Bounds on the magnetization curve of the spin-1/2 Heisenberg antiferromagnet on the breathing kagome lattice, J = (1/3, 1)

Spins 1/2 sit on the infinite breathing kagome lattice. Its 2D cell has three sites (A1 to A3), and A2(1,−1) is A2 shifted by (1,−1) cells. Each cell's six bonds form two symmetry classes:
class 1, J₁ = 1/3: A1–A2, A1–A3, A2–A3 (making triangles)
class 2, J₂ = 1: A1–A2(1,−1), A1–A3(0,−1), A2–A3(−1,0) (making triangles)
H = Σ J Sᵢ·Sⱼ − h Σ Sᶻᵢ counts each bond once, with ħ = 1. Bound the ground-state energy per site e at every h ≥ 0, and the field h* at which all spins become polarized.

Decimal bounds and ranges are rounded outwards (lower ends down, upper ends up). Gaps and the trial energy's size come from the rounded bounds.

Let c₁, c₂ be the mean of ⟨S·S⟩ over each class, and m that of ⟨Sᶻ⟩. Then e = (1/3)c₁ + c₂ − hm. A piece with total spin T has Tᶻ ≤ T, so any rising line under its levels, plotted against T, is an operator inequality in Tᶻ. Averaged over the piece's symmetry copies, it holds for these means in any state. S₁, S₂, … are a piece's spins as listed, and a sum of spins shares its letter with its quantum number.

The bond A1–A2 has levels −3/4, 1/4 at T = 0, 1, so c₁ ≥ max[−3/4, 2m − 3/4].
The bond A1–A2(1,−1) likewise gives c₂ ≥ max[−3/4, 2m − 3/4].
(a) On the triangle {A1, A3(0,−1), A2(1,−1)}, T = S₁+S₂+S₃ gives S₁·S₂ + S₁·S₃ + S₂·S₃ = (1/2)T(T+1) − 9/8. Its lowest level for each T is −3/4, 3/4 at T = 1/2, 3/2, and Tᶻ averages to 3m. So
  3c₂ ≥ max[−3/4, (9/2)m − 3/2].
(b) The triangle {A1, A2, A3} has the levels of (a), and Tᶻ averages to 3m. So
  3c₁ ≥ max[−3/4, (9/2)m − 3/2].

Minimizing e under these, with c₁ ≤ 1/4, c₂ ≤ 1/4 and |m| ≤ 1/2, gives a broken line:
h | optimal c₁, c₂ | optimal m | e ≥
0 to 2 | −1/4, −1/4 | 1/6 | −1/3 − (1/6)h
above 2 | 1/4, 1/4 | 1/2 | 1/3 − (1/2)h
As e is concave in h, and its slope is at least −1/2, only the corners need proof, each by a positive combination of the inequalities:
  h = 0: e = c₂ + (1/3)c₁ ≥ −1/4 − 1/12 = −1/3
  h = 2: e = (1/2)(2c₂ − 3m) + (1/6)(2c₁ − 3m) ≥ −1/2 − 1/6 = −2/3

Trial states give upper bounds. In the cone state the spins have azimuth 0° at A1, 120° at A2, 240° at A3 in every cell, and one polar angle θ. So e ≤ −(1/6) sin²θ + (1/3) cos²θ − (1/2)h cos θ, which is least at cos θ = (1/2)h, up to 1.
State 1 has each class-2 triangle at its lowest level with T = Tᶻ = 1/2, shared equally by its sites: c₁ = 1/36, c₂ = −1/4 and m = 1/6, so e ≤ −13/54 − (1/6)h.
State 2 has all spins up: c₁ = 1/4, c₂ = 1/4 and m = 1/2, so e ≤ 1/3 − (1/2)h.

The pieces are added one at a time below. Gaps are relative to 0.240, the size of the trial energy at h = 0. The last column is what the inequalities allow once e is at most the trial energy, before that is rounded.
h | e ≥ from bonds | with (a) | with (b) | e ≤ | gap | m over its saturated value
0 | −1.000 | −0.500 | −0.334 | −0.240 (state 1) | 39% | ≤ 0.43
0.5 | −1.000 | −0.500 | −0.417 | −0.324 (state 1) | 39% | ≤ 0.46
1 | −1.000 | −0.556 | −0.500 | −0.407 (state 1) | 39% | 0.14 to 0.52
1.5 | −1.000 | −0.639 | −0.584 | −0.490 (state 1) | 39% | 0.20 to 0.71

Above h = 2 the lower bound equals the polarized state's energy, so h* ≤ 2. The cone is lower than that state up to h = 2. So h* = 2 exactly.